Casimir bounds for Cu₆Ni₅ as an 11-site fragment of the triangular lattice

Sites 1, 3, 6, 9, 11 are Ni²⁺ (s = 1); sites 2, 4, 5, 7, 8, 10 are Cu²⁺ (s = 1/2). H = Σ J Sᵢ·Sⱼ over 18 bonds (model values, cm⁻¹):
J = 100 on 2–4, 2–5, 7–10, 8–10
J = 40 on 1–2, 2–3, 4–6, 5–6, 6–7, 6–8, 9–10, 10–11
J = 20 on 1–4, 3–5, 7–9, 8–11
J = −10 on 4–5, 7–8
Bound E₀, the lowest of its 15,552 energies, by splitting H into solvable pieces.

Bounds are rounded outwards (lower ones down, upper ones up). Gaps, the slack and its shares come from the printed numbers.

If H is a sum of pieces, E₀ is at least the sum of their lowest eigenvalues. S(A) sums the spins on the sites A, so S(A)² = Σ s(s+1) + 2Σ Sᵢ·Sⱼ. Two such spins of sizes a and b, coupled to c (written a ⊗ b → c), have S(A)·S(B) = [c(c+1) − a(a+1) − b(b+1)]/2. Images are under the 8 symmetries generated by (7 8)(9 11), (1 3)(4 5) and (1 9)(2 10)(3 11)(4 7)(5 8).

Minimizing each bond, E₀ ≥ −8×40×(1/2)×(1 + 1) − 4×20×(1/2)×(1 + 1) − 4×100×(1/2)×(1/2 + 1) − 2×10×(1/2)×(1/2) = −705. That would need S₂·S(1,3,4,5) = −2×1 − 2×0.75 = −3.5, below its minimum −2.

A star is a site with some of its neighbours. A linear program shares the couplings among stars:
  20 S₆·S(4,5,7,8) ≥ −20×1×(2 + 1) = −60
  40 S₂·S(1,4,5) ≥ −40×(1/2)×(2 + 1) = −60; likewise S₂·S(3,4,5), S₁₀·S(7,8,9) and S₁₀·S(7,8,11)
  20 S₄·S(1,2,6) ≥ −20×(1/2)×(5/2 + 1) = −35; likewise S₅·S(2,3,6), S₇·S(6,9,10) and S₈·S(6,10,11)
  −10 S₄·S₅ ≥ −10×(1/2)×(1/2) = −2.5; likewise S₇·S₈
Pairs in several pieces get their full J: 2×40 + 20 = 100 on 2–4; 2×20 = 40 on 4–6 (and pairs equivalent by symmetry). So E₀ ≥ −60 − 4×60 − 4×35 − 2×2.5 = −445. Triangles such as S(1,2,4)² gain nothing. Bicliques such as S(1,5)·S(2,4) gain nothing.

S(A)², S(B)² and S(A)·S(B) commute, so mixed pieces are solvable too, bonded or not:
  35 S₆·S(4,5,7,8) ≥ −35×1×(2 + 1) = −105
  10 S(1,5)·S(2,4) + 12.5 S(2,4)² is least at 3/2 ⊗ 1 → 1/2: 10×(−2.5) + 12.5×2 = 0 [4 images]
  30 S₂·S(1,4,5) + 3.75 S(1,4,5)² is least at 1/2 ⊗ 2 → 3/2: 30×(−1.5) + 3.75×6 = −22.5 [4 images]
  5 S(2,6)·S(4,5) ≥ −5×1×(3/2 + 1) = −12.5; likewise S(6,10)·S(7,8)
  −7.5 S₄·S(3,5) + 1.25 S(3,5)² is least at 1/2 ⊗ 3/2 → 2: −7.5×0.75 + 1.25×3.75 = −0.9375 [4 images]
  −30 S₄·S₅ ≥ −30×(1/2)×(1/2) = −7.5; likewise S₇·S₈
Pairs in several pieces get their full J: 30 + 10 = 40 on 1–2; 10 + 7.5 + 2.5 = 20 on 1–4; 7.5 − 7.5 = 0 on 1–5; 2×30 + 25 + 10 + 5 = 100 on 2–4; 2×10 + 2×7.5 − 2×7.5 − 30 = −10 on 4–5; 35 + 5 = 40 on 4–6 (and pairs equivalent by symmetry). Subtract the squares' s(s+1) terms, 20×2 + 135×0.75 = 141.25. So E₀ ≥ −105 − 4×22.5 − 2×12.5 − 4×0.9375 − 2×7.5 − 141.25 = −380.

Any state's mean energy bounds E₀ from above. A collinear state with 2, 6, 10 down frustrates 1–4, 3–5, 7–9, 8–11 and gives −4×25 − 8×20 − 2×2.5 + 4×10 = −225. In a coupled state Sᵢ acts as gᵢS(A) (projection theorem), with g = 1 at first. Joining A to B adds the energy K times the product S(A)·S(B), where K = Σ J gᵢgⱼ over the bonds between them:
  Align S(4,5) to 1: g = 1/2, inner bonds −10×0.25 = −2.5.
  Align S(7,8) to 1: g = 1/2, inner bonds −10×0.25 = −2.5.
  S₁ with S₉, 1 ⊗ 1 → 0: product (0 − 2 − 2)/2 = −2, K = 0, energy 0.
  S(7,8) with S₁₀, 1 ⊗ 1/2 → 1/2: product (0.75 − 2 − 0.75)/2 = −1, K = 2×100×(1/2) = 100, energy −100; g scales by (2 − 1)/0.75 = 4/3 and −1/3.
  S₃ with S₁₁, 1 ⊗ 1 → 0: product (0 − 2 − 2)/2 = −2, K = 0, energy 0.
  S₆ with S(7,8,10), 1 ⊗ 1/2 → 1/2: product (0.75 − 2 − 0.75)/2 = −1, K = 2×40×(2/3) = 160/3, energy −160/3; g scales by (2 − 1)/0.75 = 4/3 and −1/3.
  S₂ with S(6,7,8,10), 1/2 ⊗ 1/2 → 1: product (2 − 0.75 − 0.75)/2 = 0.25, K = 0, energy 0; g scales by 1/2 and 1/2.
  S(2,6,7,8,10) with S(4,5), 1 ⊗ 1 → 0: product (0 − 2 − 2)/2 = −2, K = 2×100×(1/2)×(1/2) + 2×40×(1/2)×(2/3) = 230/3, energy −460/3.
So E₀ ≤ −2×2.5 − 100 − 160/3 − 460/3 = −935/3, with S = 0.

method | certified E₀ | relative gap to −336.22
18 bonds | ≥ −705.00 | 110%
+ 81 stars | ≥ −445.00 | 32%
+ 8 triangles | ≥ −445.00 | 32%
+ 6 bicliques | ≥ −445.00 | 32%
17 pieces as above | ≥ −380.00 | 13%
SDP, ⟨O†O⟩ ≥ 0 for O linear in the spins (15 moments, <0.1 s) | ≥ −608.94 | 81%
SDP, O quadratic (234 moments, 0.2 s) | ≥ −340.98 | 1.4%
collinear | ≤ −225.00 | 33%
coupled | ≤ −311.66 | 7.3%
diagonalization (blocks ≤ 730, 0.3 s) | −336.23 to −336.22 | 0

Uncertified ⟨Sᵢ·Sⱼ⟩, averaged over images, in the ground state (coupled state in brackets): −0.400 (0.000) on 1–2, 0.268 (0.000) on 1–4, −0.436 (−0.500) on 2–4, 0.250 (0.250) on 4–5, −0.715 (−0.667) on 4–6. The last split's slack, −336.22 + 380 = 43.78, divides among its pieces by how far their means in that state (from unrounded correlations) exceed their minima:
piece | mean | minimum | share with images
10 S(1,5)·S(2,4) + 12.5 S(2,4)² | 4.67 | 0 | 43%
30 S₂·S(1,4,5) + 3.75 S(1,4,5)² | −19.07 | −22.5 | 31%
35 S₆·S(4,5,7,8) | −100.0 | −105 | 11%
−7.5 S₄·S(3,5) + 1.25 S(3,5)² | 0.16 | −0.9375 | 10%
5 S(2,6)·S(4,5) | −11.51 | −12.5 | 5%
−30 S₄·S₅ | −7.49 | −7.5 | <0.5%

Diagonalization finds S = 4 for the ground state, not the coupled state's 0. It puts other total spins, led by 3, above −335.24, so at least 0.98 cm⁻¹ higher.